One electron on the bare nuclei of C₄H₂FNO₂ (SMILES O=C(F)c1ncco1)

The 10 nuclei of C₄H₂FNO₂ are fixed by this idealized Z-matrix, in bohr and degrees:
O1
C2 O1 2.3
F3 C2 2.55 O1 116
C4 C2 2.75 O1 127 F3 180
N5 C4 2.5 C2 126 O1 180
C6 N5 2.6 C4 104 C2 180
C7 C6 2.6 N5 110 C4 0
O8 C7 2.55 C6 108 N5 0
H9 C6 2.05 N5 122 C4 180
H10 C7 2.05 C6 135 N5 180
One nonrelativistic electron in ℝ³ has H = −½Δ − Σ Zᵢ/rᵢ in atomic units. We enclose the deepest levels of this ion, C₄H₂FNO₂⁵⁷⁺.

Bounds are rounded outwards (lower ones down, upper ones up). Percentages come from the printed numbers.

Near a nucleus Z, the other 9 attract by Φ + U₁ + U₂ + …, where the multipole Uₗ has the angular mean square (Mₗrˡ)²/(2l+1), so M₁ is the field. Its 1s level should be near e = −Z²/2 − Φ. Distances are shown rounded, but all sums use them unrounded.
O1: Φ = 6/2.3 + 9/4.12 + 6/4.52 + 7/6.80 + 6/8.52 + 6/7.93 + 8/5.49 + 1/10.5 + 1/9.40 ≈ 10.271, so e ≈ −42.271. The fields, 1.1 from C2, 0.53 from F3, 0.29 from C4, 0.27 from O8 and 5 more, combine to M₁ = 2.28; M₂ = 0.633 and M₃ = 0.226.
C2: Φ = 8/2.3 + 9/2.55 + 6/2.75 + 7/4.68 + 6/6.71 + 6/6.72 + 8/4.67 + 1/8.59 + 1/8.50 ≈ 14.420, so e ≈ −32.420. The fields, 1.5 from O1, 1.4 from F3, 0.79 from C4, 0.37 from O8 and 5 more, combine to M₁ = 0.154; M₂ = 0.857 and M₃ = 0.487.
F3: Φ = 8/4.12 + 6/2.55 + 6/4.52 + 7/5.38 + 6/7.88 + 6/8.59 + 8/6.93 + 1/9.45 + 1/10.5 ≈ 9.740, so e ≈ −50.240. The fields, 0.92 from C2, 0.47 from O1, 0.29 from C4, 0.24 from N5 and 5 more, combine to M₁ = 2.01; M₂ = 0.496 and M₃ = 0.155.
C4: Φ = 8/4.52 + 6/2.75 + 9/4.52 + 7/2.5 + 6/4.02 + 6/4.09 + 8/2.62 + 1/5.98 + 1/6.02 ≈ 15.086, so e ≈ −33.086. The fields, 1.2 from O8, 1.1 from N5, 0.79 from C2, 0.44 from F3 and 5 more, combine to M₁ = 0.468; M₂ = 0.795 and M₃ = 0.344.
N5: Φ = 8/6.80 + 6/4.68 + 9/5.38 + 6/2.5 + 6/2.6 + 6/4.26 + 8/4.28 + 1/4.08 + 1/6.29 ≈ 12.521, so e ≈ −37.021. The fields, 0.96 from C4, 0.89 from C6, 0.44 from O8, 0.33 from C7 and 5 more, combine to M₁ = 2.05; M₂ = 0.552 and M₃ = 0.231.
C6: Φ = 8/8.52 + 6/6.71 + 9/7.88 + 6/4.02 + 7/2.6 + 6/2.6 + 8/4.17 + 1/2.05 + 1/4.30 ≈ 12.108, so e ≈ −30.108. The fields, 1.0 from N5, 0.89 from C7, 0.46 from O8, 0.37 from C4 and 5 more, combine to M₁ = 2.02; M₂ = 0.565 and M₃ = 0.261.
C7: Φ = 8/7.93 + 6/6.72 + 9/8.59 + 6/4.09 + 7/4.26 + 6/2.6 + 8/2.55 + 1/4.19 + 1/2.05 ≈ 12.230, so e ≈ −30.230. The fields, 1.2 from O8, 0.89 from C6, 0.39 from N5, 0.36 from C4 and 5 more, combine to M₁ = 2.11; M₂ = 0.600 and M₃ = 0.288.
O8: Φ = 8/5.49 + 6/4.67 + 9/6.93 + 6/2.62 + 7/4.28 + 6/4.17 + 6/2.55 + 1/6.16 + 1/3.93 ≈ 12.178, so e ≈ −44.178. The fields, 0.92 from C7, 0.87 from C4, 0.38 from N5, 0.35 from C6 and 5 more, combine to M₁ = 1.95; M₂ = 0.532 and M₃ = 0.219.

Cutting space into disjoint balls and their exterior, with Neumann conditions, lowers every level. For a nucleus alone in a ball of radius d, the slopes of hydrogen's regular s and p solutions at Zd give floors, in units of Z²: F (d = 1.1) has its first two levels above −0.501×81 and −0.142×81; O (d = 0.7) has its first two levels above −0.503×64 and −0.181×64; N (d = 0.8) has its first two levels above −0.503×49 and −0.181×49; C (d = 0.8) has its first two levels above −0.509×36 and −0.193×36; H (d = 0.6) has no level under −2.557. In C4's ball the others attract by at most Σ Z/(distance − 0.8) ≈ 8/3.72 + 6/1.95 + 9/3.72 + 7/1.7 + 6/3.22 + 6/3.29 + 8/1.82 + 1/5.18 + 1/5.22, which rounds up to 20.3. The exterior's potential is harmonic, so it is lowest on some ball's surface. For each ball, here are that attraction, the floors under its first two levels, and the floor under the potential on its surface.
ball | others | first | second | surface
O1 | 12.6 | −44.8 | −24.2 | −24.1
C2 | 19.8 | −38.2 | −26.8 | −27.3
F3 | 13.5 | −54.1 | −25.1 | −21.7
C4 | 20.3 | −38.7 | −27.3 | −27.8
N5 | 16.3 | −41.0 | −25.2 | −25.1
C6 | 15.9 | −34.3 | −22.9 | −23.4
C7 | 16.2 | −34.6 | −23.2 | −23.7
O8 | 15.2 | −47.4 | −26.8 | −26.7
H10 (the worst H) | 13.3 | −15.9 | – | −15.0
So at most 8 levels lie under ρ = −27.8, set by C4's surface, and the ground energy is at least −54.1, against −1682 for the united atom.

With that count, Temple's lower bound lies about σ²/(−27.8 − e) under the energy of a trial function with variance σ². A plain 1s has σ² ≈ M₁²/Z² + 9M₂²/2Z⁴ + 45M₃²/Z⁶. The factor 1 + Σ Uₗ(1/(lZ²) + r/((l+1)Z)), over l ≤ L, cancels those multipoles and gains about 9M₁²/4Z⁴ + 15M₂²/2Z⁶ + 525M₃²/8Z⁸.
O1: σ² ≈ 2.28²/64 + 0.633²/910 + 0.226²/5825 ≈ 0.082, and with every remainder bounded it is at most 0.082, costing 0.082/14.5 = 0.0057. Polarizing gains 0.0029 + 1.1×10⁻⁵ + 2.0×10⁻⁷, and leaves σ² ≤ 0.00073, 7.9×10⁻⁵, 6.5×10⁻⁵ for L = 1, 2, 3.
C2: σ² ≈ 0.154²/36 + 0.857²/288 + 0.487²/1037 ≈ 0.0034, and with every remainder bounded it is at most 0.0036, costing 0.0036/4.62 = 0.00078. Polarizing gains 4.1×10⁻⁵ + 0.00012 + 9.3×10⁻⁶, and leaves σ² ≤ 0.0030, 0.00030, 3.1×10⁻⁵ for L = 1, 2, 3.
F3: σ² ≈ 2.01²/81 + 0.496²/1458 + 0.155²/11810 ≈ 0.050, and with every remainder bounded it is at most 0.051, costing 0.051/22.4 = 0.0023. Polarizing gains 0.0014 + 3.5×10⁻⁶ + 3.7×10⁻⁸, and leaves σ² ≤ 0.00025, 1.8×10⁻⁵, 1.5×10⁻⁵ for L = 1, 2, 3.
C4: σ² ≈ 0.468²/36 + 0.795²/288 + 0.344²/1037 ≈ 0.0084, and with every remainder bounded it is at most 0.0086, costing 0.0086/5.29 = 0.0016. Polarizing gains 0.00038 + 0.00010 + 4.6×10⁻⁶, and leaves σ² ≤ 0.0025, 0.00015, 1.8×10⁻⁵ for L = 1, 2, 3.
N5: σ² ≈ 2.05²/49 + 0.552²/534 + 0.231²/2614 ≈ 0.086, and with every remainder bounded it is at most 0.087, costing 0.087/9.22 = 0.0094. Polarizing gains 0.0039 + 1.9×10⁻⁵ + 6.1×10⁻⁷, and leaves σ² ≤ 0.00085, 0.00016, 0.00013 for L = 1, 2, 3.
C6: σ² ≈ 2.02²/36 + 0.565²/288 + 0.261²/1037 ≈ 0.11, and with every remainder bounded it is at most 0.12, costing 0.12/2.31 = 0.052. Polarizing gains 0.0071 + 5.1×10⁻⁵ + 2.7×10⁻⁶, and leaves σ² ≤ 0.0022, 0.00051, 0.00043 for L = 1, 2, 3.
C7: σ² ≈ 2.11²/36 + 0.600²/288 + 0.288²/1037 ≈ 0.12, and with every remainder bounded it is at most 0.13, costing 0.13/2.43 = 0.053. Polarizing gains 0.0077 + 5.8×10⁻⁵ + 3.2×10⁻⁶, and leaves σ² ≤ 0.0025, 0.00062, 0.00052 for L = 1, 2, 3.
O8: σ² ≈ 1.95²/64 + 0.532²/910 + 0.219²/5825 ≈ 0.060, and with every remainder bounded it is at most 0.060, costing 0.060/16.4 = 0.0037. Polarizing gains 0.0021 + 8.1×10⁻⁶ + 1.9×10⁻⁷, and leaves σ² ≤ 0.00040, 4.4×10⁻⁵, 3.3×10⁻⁵ for L = 1, 2, 3.

Lehmann's method treats the 8 functions together: if (H−λ)(H−ρ) is negative on the span of m of them, m levels lie between λ and ρ. Terms between sites are bounded by Cauchy–Schwarz. This and Ritz's upper bounds take 1.1 s of interval arithmetic. The table has each level's enclosure without polarization, its widths before rounding as L grows, and the best enclosure.
level | near | L=0 | widths at L=1, 2, 3 | best | width/Φ
1 | F3 | [−50.2419, −50.2395] | 1×10⁻⁵, 7×10⁻⁷, 6×10⁻⁷ | [−50.2409818, −50.2409811] | 7×10⁻⁶%
2 | O8 | [−44.1821, −44.1783] | 2×10⁻⁵, 2×10⁻⁶, 2×10⁻⁶ | [−44.180484, −44.180481] | 2×10⁻⁵%
3 | O1 | [−42.2769, −42.2712] | 5×10⁻⁵, 5×10⁻⁶, 4×10⁻⁶ | [−42.274110, −42.274105] | 5×10⁻⁵%
4 | N5 | [−37.0304, −37.0209] | 9×10⁻⁵, 1×10⁻⁵, 1×10⁻⁵ | [−37.02499, −37.02497] | 0.0002%
5 | C4 | [−33.0879, −33.0862] | 0.0005, 3×10⁻⁵, 5×10⁻⁶ | [−33.086695, −33.086690] | 3×10⁻⁵%
6 | C2 | [−32.42081, −32.42002] | 0.0006, 7×10⁻⁵, 9×10⁻⁶ | [−32.420202, −32.420192] | 7×10⁻⁵%
7 | C7 | [−30.282, −30.229] | 0.001, 0.0003, 0.0002 | [−30.2376, −30.2373] | 0.002%
8 | C6 | [−30.158, −30.107] | 0.0009, 0.0002, 0.0002 | [−30.1152, −30.1149] | 0.002%

The O levels spread over at least 1.90, from O8 up to O1. The C levels spread over at least 2.97, from C4 up to C6. To more digits C7's e is in [−30.2295434, −30.2295433], so level 7 lies between 0.00775 and 0.00806 below it. The balls' −54.1 was 7.7% too low.